LiHe₄¹⁰⁺ as an even chain of five, lowest π state: a lower bound from the local energy of a combination of Slater functions

An electron moves around these fixed nuclei, with positions (x, y, z) in bohr:
  1: charge 3 at (0, 0, −4.88)
  2: charge 2 at (0, 0, −1.28)
  3: charge 2 at (0, 0, 2.32)
  4: charge 2 at (0, 0, 5.92)
  5: charge 2 at (0, 0, 9.52)
E is the lowest level that is odd in x. In atomic units, without the constant repulsion between the nuclei, H = −∇²/2 + V, where V is the sum over the nuclei of −(charge)/(distance from the nucleus). The lowest such state is χ = x times a positive function, as it has no nodes beyond those that its symmetry forces. Since ∇²χ = 0, ∇²(χf) = χΔf, where Δf = ∇²f + 2∇χ·∇f/χ.
A variational calculation with many Gaussians gives E ≈ −2.324 (computed). The task is to prove a lower bound without a basis set.

Terms that are alike share a coefficient, and are written as sums:
  Σ is over all the nuclei
  Σ_A is over nucleus 1
  Σ_B is over nucleus 2
  Σ_C is over nucleus 3
  Σ_K is over the pair (1, 2), 3.6 apart
  Σ_L is over the pair (2, 3), 3.6 apart
  Σ_M is over the pair (3, 4), 3.6 apart
Inside a sum, a is the electron's distance from the first nucleus and b from the second. So |∇a| = 1 and Δa = 4/a, and c = ∇a·∇b is the cosine of the angle between the directions to the two nuclei. Also r² = x² + y² + z².

For a positive function P, which may have cusps but no kink across a surface, the local energy of φ = χP is
  W = Hφ/φ = V − ΔP/(2P).
For any state ψ of this symmetry, integration by parts gives ⟨ψ|H − W|ψ⟩ = ∫|∇ψ − ψ∇φ/φ|²/2 ≥ 0, so E ≥ inf W (Barta's inequality). If P is a linear combination of fixed functions, W ≥ a given bound is one linear constraint on the coefficients for each point, so the best bound comes from linear programs, and needs no integrals. Only a few constraints are active. Adding a multiple of f to P changes W at the rate ((V − W)f − Δf/2)/P. The sum of these rates, weighted by the active constraints' Lagrange multipliers, is the rate at which the best bound starts to change, so it gives the coefficient's sign. The exception is an f that outgrows P far away, as a negative coefficient would then make P negative. Limits are for ε → 0⁺. Where W diverges, the constraint is that its leading coefficient is not negative, and the rates are those of that coefficient. The rates use the printed coefficients. Multipliers and optimized values are only computed. The multipliers add up to 1, apart from those where W diverges, and negligible ones are left out. “Proved” means that P > 0 and W ≥ the bound were verified for all configurations by interval arithmetic on boxes, with 1/r as a coordinate far away, and with each pole bounded through its coefficient. Proved bounds are rounded down, and the gaps and their percentages come from the bounds and E as printed.

Far away, W tends to −k²/2 if P falls off as exp(−kr), so the bound can only approach E if k ≤ √(−2E) ≈ 2.16. Start with equal orbitals on all the nuclei, P = Σ(exp(−1.8a)). At a nucleus, W has a pole with coefficient 3.6/P minus the charge. For one nucleus of each kind:
  nucleus 1: P ≈ 1.002, coefficient 0.593
  nucleus 2: P ≈ 1.003, coefficient 1.589
  nucleus 3: P ≈ 1.003, coefficient 1.589
  nucleus 4: P ≈ 1.003, coefficient 1.589
  nucleus 5: P ≈ 1.002, coefficient 1.593
No pole is negative, and E ≥ −3.16 is proved, which leaves a gap of 0.84 to the computed E. W is lowest at (0, 0, −3.1), 1.8 from nuclei 1 and 2, which is constraint (1).

Each new term comes from a scan of simple ones, with exponents and constants sized from the variational calculation. Every candidate in turn is added, with all the coefficients roughly optimized, and is set aside if that fails or makes them very large. One of the rest is picked by how close its bound comes to the computed E, with a penalty for a long formula. The other candidates shown are sampled afterwards, favouring those that gain, but leaving out any that beat it or nearly tie. Pairs of the candidates shown are tried too, though some may be skipped. A pair is kept only if it looks clearly better than those tried that include the term picked and have no tiny coefficient. The search also tries dropping a term that it added earlier. These tries are reported only when they are adopted.

Round 1. About 150 candidates are tried for a term βf, including these:
  f = Σ_K(exp(−1.8a − 0.9b)), Δf = Σ_K((−7.2/a − 3.6/b + 4.05 + 3.24c) exp(−1.8a − 0.9b)).
  f = Σ_K(exp(−1.5a − 1.5b)), Δf = Σ_K((−6/a − 6/b + 4.5 + 4.5c) exp(−1.5a − 1.5b)).
  f = Σ_M(exp(−1.8a)/(5 + b)), Δf = Σ_M((−7.2/(a(5 + b)) + 3.24/(5 + b) − 4/(b(5 + b)²) + 3.6c/(5 + b)² + 2/(5 + b)³) exp(−1.8a)).
  f = Σ_K((a − b)² exp(−0.9a − 0.9b)), Δf = Σ_K((8(a − b)/a − 3.6(a − b)²/a − 8(a − b)/b − 3.6(a − b)²/b + 4(1 − c) + 1.62(1 + c)(a − b)²) exp(−0.9a − 0.9b)).
  f = Σ_M((a² − b²) exp(−3a)), Δf = Σ_M((−24a + 12b²/a + 9a² − 9b² + 12bc) exp(−3a)).
  f = Σ_L(exp(−1.8a)/(5 + b)), Δf = Σ_L((−7.2/(a(5 + b)) + 3.24/(5 + b) − 4/(b(5 + b)²) + 3.6c/(5 + b)² + 2/(5 + b)³) exp(−1.8a)).
With all the coefficients optimized again:
  f | rate at (1) | best β | bound
  Σ_K(exp(−1.8a − 0.9b)) | 0.22 | 0.77 | −2.99
  Σ_K(exp(−1.5a − 1.5b)) | 0.17 | 1.0 | −2.99
  Σ_M(exp(−1.8a)/(5 + b)) | −0.000077 | no gain (meaning under about 1% of what is left to gain)
  Σ_K((a − b)² exp(−0.9a − 0.9b)) | −2.0 | −0.61 | −2.95
  Σ_M((a² − b²) exp(−3a)) | 0.00019 | no gain
  Σ_L(exp(−1.8a)/(5 + b)) | −0.0078 | −2.8 | −3.13
Keep Σ_K((a − b)² exp(−0.9a − 0.9b)), so that P = Σ(exp(−1.8a)) + β Σ_K((a − b)² exp(−0.9a − 0.9b)).
With β = −0.6, E ≥ −2.95 is proved, which leaves a gap of 0.63.
At the optimum, the active constraints are:
  (1) (0, 0, 0.5), 1.8 from nuclei 2 and 3: multiplier 0.93
  (2) (0, 0, −4), 0.88 from nucleus 1: multiplier 0.07

Round 2. About 150 candidates are tried for a term γf, including these:
  f = Σ_M((a − b)² exp(−0.9a − 0.9b)), Δf = Σ_M((8(a − b)/a − 3.6(a − b)²/a − 8(a − b)/b − 3.6(a − b)²/b + 4(1 − c) + 1.62(1 + c)(a − b)²) exp(−0.9a − 0.9b)).
  f = Σ_A(exp(−1.8a)/(2 + a)), Δf = Σ_A((−7.2/(a(2 + a)) + 3.24/(2 + a) − 4/(a(2 + a)²) + 3.6/(2 + a)² + 2/(2 + a)³) exp(−1.8a)).
  f = Σ_C(a² exp(−1.8a)), Δf = Σ_C((10 − 14.4a + 3.24a²) exp(−1.8a)). It outgrows P far away, so γ ≥ 0.
  f = Σ_A(exp(−1.8a)/(5 + a)), Δf = Σ_A((−7.2/(a(5 + a)) + 3.24/(5 + a) − 4/(a(5 + a)²) + 3.6/(5 + a)² + 2/(5 + a)³) exp(−1.8a)).
With all the coefficients optimized again:
  f | rates at (1), (2) | weighted sum | best γ | bound
  Σ_M((a − b)² exp(−0.9a − 0.9b)) | −0.092, −0.00013 | −0.086 | −0.90 | −2.85
  Σ_A(exp(−1.8a)/(2 + a)) | −0.00020, 0.34 | 0.024 | 1.2 | −2.92
  Σ_C(a² exp(−1.8a)) | 0.76, −0.0086 | 0.71 | 0.82 | −2.79
  Σ_A(exp(−1.8a)/(5 + a)) | −0.00014, 0.17 | 0.012 | 2.3 | −2.92
Keep Σ_C(a² exp(−1.8a)), so that P = Σ(exp(−1.8a)) + β Σ_K((a − b)² exp(−0.9a − 0.9b)) + γ Σ_C(a² exp(−1.8a)).
With γ = 0.8 and β = −0.4, E ≥ −2.79 is proved, which leaves a gap of 0.47.
At the optimum, the active constraints are:
  (1) (0, 0, 0.2), 1.5 from nucleus 2: multiplier 0.93
  (2) (0, 0, −3.85), 1.0 from nucleus 1: multiplier 0.07

Round 3. About 150 candidates are tried for a term δf, including these:
  f = Σ_B(a exp(−6a)), Δf = Σ_B((4/a − 36 + 36a) exp(−6a)).
  f = Σ_M((a² − b²) exp(−3a)).
  f = Σ_L((a − b) exp(−1.8a)), Δf = Σ_L((4/a − 4/b − 10.8 + 7.2b/a + 3.24a − 3.24b + 3.6c) exp(−1.8a)).
  f = Σ_C(exp(−1.8a)), Δf = Σ_C((3.24 − 7.2/a) exp(−1.8a)).
With all the coefficients optimized again:
  f | rates at (1), (2) | weighted sum | best δ | bound
  Σ_B(a exp(−6a)) | −0.0097, −0.000051 | −0.0090 | −2.9 | −2.76
  Σ_M((a² − b²) exp(−3a)) | 0.49, 0.000019 | 0.46 | 0.018 | −2.78
  Σ_L((a − b) exp(−1.8a)) | 1.4, 0.46 | 1.3 | 0.074 | −2.72
  Σ_C(exp(−1.8a)) | −0.082, −0.00030 | −0.076 | −0.50 | −2.76
Keep Σ_L((a − b) exp(−1.8a)), so that P = Σ(exp(−1.8a)) + β Σ_K((a − b)² exp(−0.9a − 0.9b)) + γ Σ_C(a² exp(−1.8a)) + δ Σ_L((a − b) exp(−1.8a)).
With δ = 0.07, γ = 0.7 and β = −0.3, E ≥ −2.72 is proved, which leaves a gap of 0.40.
The search went further, and tried other values of k, but those steps are left out, as each gained little or was not proved.

In all, P = Σ(exp(−1.8a)) − 0.3 Σ_K((a − b)² exp(−0.9a − 0.9b)) + 0.7 Σ_C(a² exp(−1.8a)) + 0.07 Σ_L((a − b) exp(−1.8a))
gives E ≥ −2.72. The gap is 17% of the binding energy, −E.